Glauber dynamics of a lattice gas on the stack of honeycomb layers

Every site of the stack of honeycomb layers (each site has 3 in-plane bonds and 2 interlayer bonds) has a particle (●) or none (○). A configuration's weight has a factor 0 per in-plane bond with both ends occupied, 1/4 per interlayer bond with both ends occupied and 1/4 per particle. At rate 1 each site is redrawn given the rest. Bound the generator's least nonzero decay rate Δ, for all large periodic systems whose sides are multiples of 6 cells.

All bounds and ranges are rounded outwards (lower limits down, upper ones up). The percentage width comes from the printed bounds.

Dobrushin's bound. A one-site difference between two coupled copies heals at rate 1. It spreads to a neighbour no faster than its influence, the total variation by which it changes that neighbour's law. So Δ ≥ 1 − Σ influence. Throughout, outside neighbours are treated as independent, even if shared or adjacent, which only adds cases. A site's law, as one neighbour (the partner) changes, with one row for each value of its odds:
other neighbours | odds ●:○ without the partner | P(●) if the partner is ●, ○ | influence
in-plane bond:
in-plane ●●, interlayer ●● | 0:1 | 0, 0 | 0
in-plane ○○, interlayer ●● | 1:64 | 0, 1/65 | 1/65
in-plane ○○, interlayer ●○ | 1:16 | 0, 1/17 | 1/17
in-plane ○○, interlayer ○○ | 1:4 | 0, 1/5 | 1/5
interlayer bond:
in-plane ●●●, interlayer ● | 0:1 | 0, 0 | 0
in-plane ○○○, interlayer ● | 1:16 | 1/65, 1/17 | 48/1105
in-plane ○○○, interlayer ○ | 1:4 | 1/17, 1/5 | 12/85
Here 1 − (3·1/5 + 2·12/85) gives Δ ≥ 2/17.

Pairs. Minus the generator is a sum H of projectors hₓ = 1 − (conditional average over site x), which commute unless adjacent, so H² ≥ H + Σ{h,h′} over bonds. Also {h,h′} ≥ −c(h + h′), with c the two sites' maximal correlation given the rest. The largest distinct values:
bond | their odds without each other | joint weights | c²
in-plane | 1:4, 1:4 | [[0,1], [1,4]] | 1²/(1·5·1·5) = 1/25
interlayer | 1:4, 1:4 | [[1,16], [16,64]] | 192²/(17·80·17·80) = 144/7225
So the largest c on each bond equals the largest influence, and this gains nothing on Dobrushin.

The coefficient of h may depend on the other sites, which h leaves alone. An exact check shows {h,h′} + ah + a′h′ ≥ 0 with these a, listed by the site's odds without its partner, for partner ●, ○ (a dash where h vanishes):
interlayer bond: 1:16 → 0.385, 0.038; 1:4 → 0.601, 0.108
in-plane bond: 1:64 → –, 0.016; 1:16 → –, 0.059; 1:4 → –, 0.201
Over its bonds, a site's a add up to 2·0.385 + 3·0.016 = 0.818 amid in-plane ○○○, interlayer ●●; 0.038 + 0.601 + 3·0.059 = 0.816 amid in-plane ○○○, interlayer ●○; 2·0.108 + 3·0.201 = 0.819 amid in-plane ○○○, interlayer ○○. The largest possible sum is 0.819, so Δ ≥ 0.181.

Clusters. A semidefinite program shares the products in H² among the bonds and the connected sets of k sites, so that each set's Σb{h,h′} + Σah is ≥ 0 for every boundary. Then Δ ≥ 1 − Σa, summed over the sets that contain a site.
k | shapes | boundary cases | Δ ≥ (each a constant) | Δ ≥ (each a depends on the neighbours) | unknowns in the latter | seconds
2 | 2 | 14 | 0.117 | 0.185 | 7 | 0.03
3 | 3 | 99 | 0.203 | 0.256 | 38 | 0.1
4 | 10 | 726 | 0.276 | 0.317 | 137 | 1
Without the positive products of non-neighbours, k = 4 gives 0.217.

Upper bound. Δ ≤ ⟨H²⟩/⟨H⟩ for any test function. Take Σεₓuₓ, with u = 1, 0 on ●, ○ and ε alternating in sign. With dₓ = hₓuₓ, the ratio is 1 + 2Σ_bonds Re(ε*ε′)⟨dd′⟩/Σ_sites |ε|²⟨d²⟩. Each average lies between its extremes over all boundary conditions of a surrounding patch:
patch | ⟨d²⟩ | ⟨dd′⟩ in-plane | ⟨dd′⟩ interlayer | Δ ≤
10 sites (0.01 s) | 0.069 to 0.161 | 0.0076 to 0.0267 | 0.0051 to 0.02 | 0.796
14 sites (0.03 s) | 0.069 to 0.142 | 0.0076 to 0.0255 | 0.0051 to 0.0197 | 0.768
20 sites (0.6 s) | 0.069 to 0.108 | 0.0076 to 0.0223 | 0.0051 to 0.0156 | 0.695
Per cell, the last is 1 + (−6·0.0076 − 4·0.0051)/(2·0.108). So 0.317 ≤ Δ ≤ 0.695, a width of 54% of the upper bound.